Charge transfer with three strictly correlated electrons on 7 sites of a square lattice

A finite lattice model has three electrons, at most one per site. The sites are A (2,0), B (1,1), C (2,1), D (0,2), E (1,2), F (2,2), G (3,2):

      A
    B C
  D E F G

The gate-screened pair energy 120(1/r − 1/√(r² + 9)) is rounded to w = 82, 49, 27, 22, 13, 12 at squared distances r² = 1, 2, 4, 5, 8, 9. For 0 ≤ x ≤ 1 the mean occupations are ρ = A 0.3, B 1 − x, C x, D 0.2, E 0.7, F 0.5, G 0.3. A plan is a mixture of configurations (lists of occupied sites) with these means, and V(x) is the least mean repulsion of any plan.

The pair energies are
   B  C  D  E  F  G
A 49 82 13 22 27 22
B    82 49 82 49 22
C       22 49 82 49
D          82 27 12
E             82 27
F                82

Lower bounds. For a potential u on the sites, let c be the least of repulsion minus summed u over the 35 configurations. Averaging over a plan gives V(x) ≥ c + Σ u_i ρ_i(x), a line of slope u_C − u_B. Each u below is optimal at the stated x, and a configuration that attains c is in brackets.
1. At x = 0, u = (22, 104, 82, 22, 110, 82, 0) has c = 153 − 236 = −83 (ABE) and Σuρ = 233 − 22x, so V ≥ 150 − 22x.
2. At x = 1, u = (60, 76, 142, 0, 82, 120, 32) has c = 125 − 256 = −131 (ABF) and Σuρ = 221 + 66x, so V ≥ 90 + 66x.
3. Lines 1 and 2 cross at x ≈ 0.68, where u = (28, 88, 94, 28, 94, 72, 0) has c = 125 − 188 = −63 (ABF) and Σuρ = 203.8 + 6x, so V ≥ 140.8 + 6x.
4. Lines 1 and 3 cross at x ≈ 0.33, where u = (22, 88, 82, 22, 94, 66, 0) has c = 153 − 204 = −51 (ABE) and Σuρ = 197.8 − 6x, so V ≥ 146.8 − 6x.
5. Lines 2 and 3 cross at x ≈ 0.85, where u = (28, 88, 110, 12, 94, 88, 0) has c = 125 − 204 = −79 (ABF) and Σuρ = 208.6 + 22x, so V ≥ 129.6 + 22x.

Upper bounds. At both ends, and wherever the highest line changes, a plan attains it:
x = 0: 0.3 BEG + 0.2 ABE + 0.2 BDF + 0.2 BEF + 0.1 ABF costs 0.3·131 + 0.2·153 + 0.2·125 + 0.2·213 + 0.1·125 = 150.
Lines 1 and 4, x = 3.2/16 = 0.2: 0.3 BEG + 0.2 AEF + 0.2 BCE + 0.2 BDF + 0.1 ABF costs 0.3·131 + 0.2·131 + 0.2·213 + 0.2·125 + 0.1·125 = 145.6.
Lines 4 and 3, x = 6/12 = 0.5: 0.3 CEG + 0.2 AEF + 0.2 BCE + 0.2 BDF + 0.1 ABF costs 0.3·125 + 0.2·131 + 0.2·213 + 0.2·125 + 0.1·125 = 143.8.
Lines 3 and 5, x = 11.2/16 = 0.7: 0.3 CEG + 0.2 AEF + 0.2 BCE + 0.2 CDF + 0.1 ABF costs 0.3·125 + 0.2·131 + 0.2·213 + 0.2·131 + 0.1·125 = 145.
Lines 5 and 2, x = 39.6/44 = 0.9: 0.3 CEG + 0.2 ACE + 0.2 CDF + 0.2 CEF + 0.1 ABF costs 0.3·125 + 0.2·153 + 0.2·131 + 0.2·213 + 0.1·125 = 149.4.
x = 1: 0.3 CEG + 0.2 ACE + 0.2 CDF + 0.2 CEF + 0.1 ACF costs 0.3·125 + 0.2·153 + 0.2·131 + 0.2·213 + 0.1·191 = 156.
Mixing neighbouring plans attains it in between, so V is exact throughout. Its greatest sag below its end-to-end chord is 9.2, and relative to that the largest gap was 108% with 2 lines and 26% with 3 or 4.

At a kink two potentials are optimal, so their difference stops a combination of counts n from fluctuating:
x | slope | in every optimal plan
0.2 | −22 → −6 | n(BEF) = 2
0.5 | −6 → 6 | 2n(C) + n(ADF) = 2
0.7 | 6 → 22 | n(CF) − n(D) = 1
0.9 | 22 → 66 | n(BDE) = 1
For any bias b between 22 and 66, V(x) − bx is least at x = 0.9.